# A lower bound from local energies: the π and unpaired electrons of the radical cation of formyl chloride

CHClO⁺, the radical cation of formyl chloride (SMILES O=CCl). It lies in the xy plane. Bond lengths in Å: O–C 1.16. We keep 5 electrons in 4 atom-centred combinations of ROHF/6-31G orbitals of the doublet, and freeze the other 26. They are 1 = pz(O), 2 = pz(C), 3 = pz(Cl), 4 = p(O). Only the Coulomb integrals (pp|qq) and the larger exchange integrals (pq|pq) are kept, and the mean field of the others is included in h. Off-diagonal elements of h that are smaller than 30 millihartree are dropped.

H = Σ h_pq E_pq + ½ Σ (pq|rs) (E_pq E_rs − δ_qr E_ps), where E_pq = a†_p↑ a_q↑ + a†_p↓ a_q↓. It is defined by these rounded integrals, in units of 10 millihartree, with h_pq = h_qp and (pq|rs) = (qp|rs) = (rs|pq). Any others are zero.
h11 = −271, h22 = −208, h33 = −191, h44 = −263, h12 = −18, h23 = −9
(11|11) = 86, (11|22) = 38, (11|33) = 19, (11|44) = 70, (22|22) = 66, (22|33) = 28, (22|44) = 37, (33|33) = 55, (33|44) = 22, (44|44) = 70
(14|14) = 4

Proved bounds are rounded outwards, and the gaps between them come from the printed numbers. Means, estimates and other approximate numbers below are rounded one at a time, so a list of them can miss its exact total in the last digit, and one that shows as zero may just be small. The bounds and gains that are used to compare choices come from unrounded coefficients, so a proof with rounded ones can differ from them. Choices that are combined are tuned again together, so their gains do not simply add.

The aim is to bound the lowest energy E with three up and two down electrons from below, using only a guess at the sizes of the ground state's amplitudes.

## A trial state

For an upper bound use a Gutzwiller state ψ. Start from the determinant with these molecular orbitals, given as unnormalized combinations of orbitals 1 to 4:
two electrons in each of (20, 7, −1, 0) and (−1, 3, 20, 0)
one up electron in (0, 0, 0, 1)
Expand it in occupations of the original orbitals, and multiply each term by g_p for every doubly occupied p, with g = (0.5, 0.85, 0.6, 1).
Let z1 be the number of electrons in orbital 1 minus one, m1 its up electrons minus its down electrons, and so on. Summing exactly over the determinants of ψ gives, after rounding,
⟨z⟩ ≈ (0.48, −0.39, 0.90, 0.00)
⟨z²⟩ ≈ (0.53, 0.48, 0.91, 0.00)
The off-diagonal elements of h contribute −35.429 to its energy and the rest of H −786.004, both rounded up, so E ≤ −821.43.

## One square for each pair of determinants

Choose any positive number u_I for each determinant I. If H connects I and J by the element t, take the vector v = u_J |I⟩ ± u_I |J⟩, with the sign of t. The nonnegative operator |t| v v†/(u_I u_J) has that same element, and has |t| u_J/u_I and |t| u_I/u_J on its diagonal. Subtracting one of these for every such pair leaves a diagonal operator, with the values
e_I = H_II − Σ_J |H_IJ| u_J/u_I, summed over J ≠ I.
So E is at least the lowest of these local energies, which is Barta's inequality. The off-diagonal elements of H are the h_pq, for an electron that moves between p and q, and the exchange integrals (pq|pq), for two opposite spins that change places or a pair that moves. Measure the local energies from −792, the lowest H_II, and write a determinant by what each orbital holds.

Taking every u = 1 gives Gershgorin's bound.

The lowest local energies are those of these determinants, and of any with the same sum:
|202↑⟩: 2 − 2·18 − 2·9 = −52
|↑↓2↑⟩: 2 − 2·18 − 9 = −43
|↑↓↑2⟩: 5 − 2·18 − 2·9 = −49
So E ≥ −792 − 52 = −844. The mean local energy, weighted by u², is about −2.71.
That mean is the energy of u itself when the signs are ignored, so no choice of u can give a bound above it.

## Improving the guess

Raising u for a determinant raises its own local energy and lowers its neighbours'. So u should grow where the local energy is lowest. Take u to be a product of factors g^f, like a Jastrow factor, where each f is a simple function of the occupations. These are the families to try:
- each orbital's charge: z1, z2, z3, z4
- Gutzwiller factors: z1², z2², z3², z4²
- each orbital's spin: m1, m2, m3, m4
- spins across the strong hops: m1 m2, m2 m3
- charges across the strong hops: z1 z2, z2 z3
- both ends of a strong hop charged: z1² z2², z2² z3²
- other pairs of charges: z1 z3, z1 z4, z2 z4, z3 z4
- other coupled spins: m1 m4
A family is promising if it accounts for much of the variation in the local energy. So each round shows the share of its variance, weighted by u², that a least-squares fit gains from the family. But the bound depends only on the lowest local energies, so a family helps only if it tells those determinants from their neighbours. The last column is the lowest local energy with that family added, when all the g are tuned to make it highest (computed, not proved). We take the best by that column, for up to four rounds. After each choice we tune the g with a preference for values near 1, round them, and then adjust them in steps of 0.01 to raise the bound. That preference, as well as the rounding, can leave the bound below the value in the table.

## Round 1

| family | share of the variance | lowest local energy |
| --- | --- | --- |
| each orbital's charge | 49% | −49.1 |
| Gutzwiller factors | 28% | −50.5 |
| each orbital's spin | 1% | −52.0 |
| spins across the strong hops | 17% | −49.9 |
| charges across the strong hops | 12% | −47.9 |
| both ends of a strong hop charged | 16% | −47.9 |
| other pairs of charges | 76% | −49.0 |
| other coupled spins | 0% | −52.0 |

Take charges across the strong hops. Tuning, rounding and adjusting the g gives
u = 1.34^(z1 z2) · 0.69^(z2 z3)

The lowest local energies are those of these determinants, and of any with the same sum, where the ratios are shown rounded:
|202↑⟩: 2 − 54·0.9246 ≈ −47.93
|↑↓2↑⟩: 2 − 18·1.0815 − 18·0.5149 − 9·1.0000 ≈ −35.74
|↑↓↑2⟩: 5 − 36·0.7463 − 18·1.4493 ≈ −47.95
So E ≥ −792 − 47.96 = −839.96. The mean local energy, weighted by u², is about 4.65.

## Round 2

| family | share of the variance | lowest local energy |
| --- | --- | --- |
| each orbital's charge | 27% | −44.4 |
| Gutzwiller factors | 18% | −32.9 |
| each orbital's spin | 1% | −42.6 |
| spins across the strong hops | 9% | −34.9 |
| both ends of a strong hop charged | 12% | −47.9 |
| other pairs of charges | 40% | −37.2 |
| other coupled spins | 0% | −47.9 |

Take Gutzwiller factors. Tuning, rounding and adjusting the g gives
u = 0.37^(z1 z2) · 0.48^(z2 z3) · 0.54^(z1²) · 0.45^(z2²) · 0.83^(z3²)

The lowest local energies are those of these determinants, and of any with the same sum, where the ratios are shown rounded:
|↑022⟩: 0 − 18·1.28514 − 18·0.57600 ≈ −33.50
|↑↓2↑⟩: 2 − 18·1.3682 − 18·0.3152 − 9·0.5422 ≈ −33.18
|↓↑2↑⟩: 6 − 18·1.3682 − 18·0.3152 − 9·0.5422 − 4·1.0000 ≈ −33.18
So E ≥ −792 − 33.51 = −825.51. The mean local energy, weighted by u², is about −16.92.

## Round 3

| family | share of the variance | lowest local energy |
| --- | --- | --- |
| each orbital's charge | 52% | −31.4 |
| each orbital's spin | 15% | −31.5 |
| spins across the strong hops | 18% | −30.7 |
| both ends of a strong hop charged | 1% | −31.0 |
| other pairs of charges | 52% | −31.4 |
| other coupled spins | 2% | −32.9 |

Take spins across the strong hops. Tuning, rounding and adjusting the g gives
u = 0.4^(z1 z2) · 0.49^(z2 z3) · 0.8^(z1²) · 0.56^(z2²) · 1.15^(z3²) · 0.59^(m1 m2) · 0.89^(m2 m3)

The lowest local energies are those of these determinants, and of any with the same sum, where the ratios are shown rounded:
|202↑⟩: 2 − 36·0.74153 − 18·0.34196 ≈ −30.85
|↑↓2↑⟩: 2 − 18·1.3486 − 18·0.3238 − 9·0.2873 ≈ −30.69
|2↑↓↑⟩: 11 − 9·2.924 − 18·0.623 − 9·0.468 ≈ −30.74
So E ≥ −792 − 30.86 = −822.86. The mean local energy, weighted by u², is about −20.22.

## Round 4

| family | share of the variance | lowest local energy |
| --- | --- | --- |
| each orbital's charge | 49% | −30.5 |
| each orbital's spin | 2% | −30.0 |
| both ends of a strong hop charged | 0% | −30.7 |
| other pairs of charges | 49% | −30.5 |
| other coupled spins | 0% | −30.2 |

Take each orbital's spin. Tuning, rounding and adjusting the g gives
u = 0.39^(z1 z2) · 0.48^(z2 z3) · 0.81^(z1²) · 0.57^(z2²) · 1.08^(z3²) · 0.57^(m1 m2) · 0.87^(m2 m3) · 0.93^(m1) · 0.88^(m2) · 0.86^(m3) · 1.4^(m4)

The lowest local energies are those of these determinants, and of any with the same sum, where the ratios are shown rounded:
|↑022⟩: 0 − 9·1.537 − 18·0.645 − 9·0.523 ≈ −30.15
|↑↓2↑⟩: 2 − 18·1.3302 − 18·0.3065 − 9·0.3078 ≈ −30.23
|↓↑2↑⟩: 6 − 18·1.486 − 18·0.342 − 9·0.294 − 4·0.143 ≈ −30.12
So E ≥ −792 − 30.24 = −822.24. The mean local energy, weighted by u², is about −24.50.

## Where the slack is

The bound is about 0.81 below the upper bound. In ψ the squares account for 0.49 of that, and local energies above the lowest for 0.32. A perfect u would give about −821.67 (computed, not proved), which is the lowest energy if every off-diagonal element of H is made negative. That is E itself, to these digits, so the fermions' signs cost nothing here.

## Result

So −822.24 ≤ E ≤ −821.43 is proved for this Hamiltonian. The window is 0.81 wide (about 8.1 millihartree). Diagonalizing in floating point gives E ≈ −821.67, which isn't part of the proof.